Order of two Bloch levels at k = (0, 1, 1/2) in a rhombohedral lattice with space group R3̄

A particle in the infinite continuum has H = −∇² + V, with

V = −0.5 C₁ − 0.4 C₂
C₁ = cos(x + z) + cos(y − z) + cos(x − y − z)
C₂ = cos(3x − y + z) + cos(2x − 3y − z) + cos(x + 2y − z)

The coordinates are the phases bᵢ·r of the conventional cell's reciprocal basis, so ∇² = ∂x² + ∂x∂y + ∂y² + 0.75∂z², with energies in units of ħ²b₁²/2m. Reciprocal vectors G = (h, j, l) have integer entries with j + l − h divisible by 3, and |G|² = h² + hj + j² + 0.75l².

At Bloch vector k = (0, 1, 1/2), sector A is odd under (x, y, z) → (y, −x + y, −z). Sector B is even under (y, −x + y, −z). Bound their lowest levels, E_A and E_B, and Δ = E_B − E_A.

Bounds are rounded outwards (lower ones down, upper ones up). Percentages, and bounds on Δ for this V, come from the printed numbers.

Term by term, V ≥ v = −(0.5×3 + 0.4×3) = −2.7.

Sector A has symmetrized waves of kinetic energy 1.1875, 1.6875, 4.1875, …, of which twelve are needed.

function | kinetic energy t | mean square
f₁ = sin(x − z/2) − sin(y + z/2) − sin(x − y + z/2) | 1.1875 | 3/2
f₂ = sin(3z/2) | 1.6875 | 1/2
f₃ = sin(2x + z/2) − sin(2y − z/2) − sin(2x − 2y − z/2) | 4.1875 | 3/2
f₄ = sin(2x − y + 3z/2) − sin(x − 2y − 3z/2) − sin(x + y − 3z/2) | 4.6875 | 3/2
f₅ = sin(2x − y − 3z/2) − sin(x − 2y + 3z/2) − sin(x + y + 3z/2) | 4.6875 | 3/2
f₆ = sin(x + 5z/2) − sin(y − 5z/2) − sin(x − y − 5z/2) | 5.6875 | 3/2
f₇ = sin(3x − y − z/2) − sin(2x − 3y + z/2) − sin(x + 2y + z/2) | 7.1875 | 3/2
f₈ = sin(3x − 2y + z/2) − sin(2x + y − z/2) − sin(x − 3y − z/2) | 7.1875 | 3/2
f₉ = sin(3x + 3z/2) − sin(3y − 3z/2) − sin(3x − 3y − 3z/2) | 10.6875 | 3/2
f₁₀ = sin(3x − y + 5z/2) − sin(2x − 3y − 5z/2) − sin(x + 2y − 5z/2) | 11.6875 | 3/2
f₁₁ = sin(4x − y + z/2) − sin(3x − 4y − z/2) − sin(x + 3y − z/2) | 13.1875 | 3/2
f₁₂ = sin(4x − 2y + 3z/2) − sin(2x − 4y − 3z/2) − sin(2x + 2y − 3z/2) | 13.6875 | 3/2

C₁f₁ = −f₁ − (3/2) f₂ + (1/2) f₃ − (1/2) f₄ + (1/2) f₅
C₂f₁ = (1/2) f₃ − (1/2) f₄ + (1/2) f₈ − (1/2) f₉ + (1/2) f₁₁ − (1/2) f₁₂
Vf₁ = 0.5 f₁ + 0.75 f₂ − 0.45 f₃ + 0.45 f₄ − 0.25 f₅ − 0.2 f₈ + 0.2 f₉ − 0.2 f₁₁ + 0.2 f₁₂
C₁f₂ = −(1/2) f₁ + (1/2) f₆
C₂f₂ = −(1/2) f₇ + (1/2) f₁₀
Vf₂ = 0.25 f₁ − 0.25 f₆ + 0.2 f₇ − 0.2 f₁₀

So f₁ has energy θ = 1.1875 + 0.5 = 1.6875, and squared couplings (after normalization) w₂ = 0.75²/3 = 0.1875, w₃ = 0.45² = 0.2025, w₄ = 0.45² = 0.2025, w₅ = 0.25² = 0.0625, w₈ = 0.2² = 0.04, w₉ = 0.2² = 0.04, w₁₁ = 0.2² = 0.04 and w₁₂ = 0.2² = 0.04. Orthogonal to f₁ and f₂, H ≥ t + v ≥ 4.1875 − 2.7 = 1.4875. So E = 0.84 is a lower bound if the Schur complement of H − E on f₁ and f₂ is nonnegative. Each other function lowers that by at most the product of its couplings over t + v − E, which leaves 3/2 × [[a, b], [b, c]], with
a = 0.8475 − 0.2025/0.6475 − 0.265/1.1475 − 0.04/3.6475 − 0.04/7.1475 − 0.04/9.6475 − 0.04/10.1475 ≥ 0.279
c = 0.2825 − 0.0625/2.1475 − 0.04/3.6475 − 0.04/8.1475 ≥ 0.237
b = 0.25
As a > 0 and ac ≥ b², E_A ≥ 0.84. From above, f₁ + u f₂ has energy (1.6875 + 0.5 u + 0.5625 u²)/(1 + (1/3) u²), and u = −1.7 gives E_A ≤ 1.26.

Sector B starts at t = 1.1875, 1.6875, 4.1875, …, of which twelve are needed.

function | t | mean square
g₁ = cos(x − z/2) + cos(y + z/2) + cos(x − y + z/2) | 1.1875 | 3/2
g₂ = cos(3z/2) | 1.6875 | 1/2
g₃ = cos(2x + z/2) + cos(2y − z/2) + cos(2x − 2y − z/2) | 4.1875 | 3/2
g₄ = cos(2x − y + 3z/2) + cos(x − 2y − 3z/2) + cos(x + y − 3z/2) | 4.6875 | 3/2
g₅ = cos(2x − y − 3z/2) + cos(x − 2y + 3z/2) + cos(x + y + 3z/2) | 4.6875 | 3/2
g₆ = cos(x + 5z/2) + cos(y − 5z/2) + cos(x − y − 5z/2) | 5.6875 | 3/2
g₇ = cos(3x − y − z/2) + cos(2x − 3y + z/2) + cos(x + 2y + z/2) | 7.1875 | 3/2
g₈ = cos(3x − 2y + z/2) + cos(2x + y − z/2) + cos(x − 3y − z/2) | 7.1875 | 3/2
g₉ = cos(3x + 3z/2) + cos(3y − 3z/2) + cos(3x − 3y − 3z/2) | 10.6875 | 3/2
g₁₀ = cos(3x − y + 5z/2) + cos(2x − 3y − 5z/2) + cos(x + 2y − 5z/2) | 11.6875 | 3/2
g₁₁ = cos(4x − y + z/2) + cos(3x − 4y − z/2) + cos(x + 3y − z/2) | 13.1875 | 3/2
g₁₂ = cos(4x − 2y + 3z/2) + cos(2x − 4y − 3z/2) + cos(2x + 2y − 3z/2) | 13.6875 | 3/2

C₁g₁ = g₁ + (3/2) g₂ + (1/2) g₃ + (1/2) g₄ + (1/2) g₅
C₂g₁ = (1/2) g₃ + (1/2) g₄ + (1/2) g₈ + (1/2) g₉ + (1/2) g₁₁ + (1/2) g₁₂
Vg₁ = −0.5 g₁ − 0.75 g₂ − 0.45 g₃ − 0.45 g₄ − 0.25 g₅ − 0.2 g₈ − 0.2 g₉ − 0.2 g₁₁ − 0.2 g₁₂
C₁g₂ = (1/2) g₁ + (1/2) g₆
C₂g₂ = (1/2) g₇ + (1/2) g₁₀
Vg₂ = −0.25 g₁ − 0.25 g₆ − 0.2 g₇ − 0.2 g₁₀

Here θ = 1.1875 − 0.5 = 0.6875, and w₂ = 0.75²/3 = 0.1875, w₃ = 0.45² = 0.2025, w₄ = 0.45² = 0.2025, w₅ = 0.25² = 0.0625, w₈ = 0.2² = 0.04, w₉ = 0.2² = 0.04, w₁₁ = 0.2² = 0.04 and w₁₂ = 0.2² = 0.04. Keeping g₁ and g₂, with E = 0.21 below 4.1875 − 2.7:
a = 0.4775 − 0.2025/1.2775 − 0.265/1.7775 − 0.04/4.2775 − 0.04/7.7775 − 0.04/10.2775 − 0.04/10.7775 ≥ 0.147
c = 0.4925 − 0.0625/2.7775 − 0.04/4.2775 − 0.04/8.7775 ≥ 0.456
b = −0.25
As a > 0 and ac ≥ b², E_B ≥ 0.21. From above, g₁ + u g₂ has energy (0.6875 − 0.5 u + 0.5625 u²)/(1 + (1/3) u²), and u = 0.65 gives E_B ≤ 0.53.

So far −1.05 ≤ Δ ≤ −0.31, which already puts B lower. Now let P project on a sector's n functions of least kinetic energy, listed above or not. Ritz's upper bound ignores the rest. Schur's lower bound keeps the couplings to them, but lowers V to −2.7 among them. Aronszajn's lowers W = V + 2.7 ≥ 0 to WP(PWP)⁻¹PW, and also bounds the second level, which Temple's inequality needs.

sector | n | Ritz (upper) | Schur | Aronszajn | Temple | (upper − best lower)/splitting | time
A | 1 | 1.69 | −1.09 | −1.03 | no bound | 356% | 4 ms
A | 3 | 1.22 | 1.01 | 1.03 | 0.46 | 25% | 4 ms
A | 8 | 1.151 | 1.133 | 1.133 | 0.992 | 2.4% | 5 ms
A | 19 | 1.13770 | 1.13740 | 1.13741 | 1.13258 | 0.038% | 6 ms
A | 43 | 1.1374563 | 1.1374490 | 1.1374490 | 1.1372340 | 0.00096% | 10 ms
B | 1 | 0.69 | −1.13 | −1.04 | no bound | 227% | 5 ms
B | 3 | 0.48 | 0.26 | 0.29 | 0.03 | 25% | 5 ms
B | 8 | 0.389 | 0.371 | 0.371 | 0.272 | 2.4% | 5 ms
B | 19 | 0.37462 | 0.37420 | 0.37422 | 0.36987 | 0.052% | 7 ms
B | 43 | 0.374268 | 0.374255 | 0.374255 | 0.374043 | 0.0017% | 10 ms

Hence −0.7632013 ≤ Δ ≤ −0.7631810, and B is lower. Among all the levels at this k (uncertified), E_A is band 4 and E_B is band 1.

First-order perturbation theory gives Δ = −1. Second order gives 1.6875 − 0.1875/0.5 − 0.2025/3 − 0.265/3.5 − 0.04/6 − 0.04/9.5 − 0.04/12 − 0.04/12.5 ≈ 1.152 for A, which is provably too high, by about 1.9% of |Δ|. For B it gives 0.6875 − 0.1875/0.5 − 0.2025/3 − 0.265/3.5 − 0.04/6 − 0.04/9.5 − 0.04/12 − 0.04/12.5 ≈ 0.152, which is provably too low, by about 29% of |Δ|.

By Hellmann–Feynman, ⟨C⟩ is a level's slope in that term's amplitude. The means in the converged states are uncertified, and the last column is proved.

term | mean in f₁ | in state A | in g₁ | in state B | Δ without the term
C₁ | −1 | 0.58 | 1 | 1.75 | [−0.000001, 0.000001]
C₂ | 0 | 0.25 | 0 | 0.36 | [−0.730, −0.729]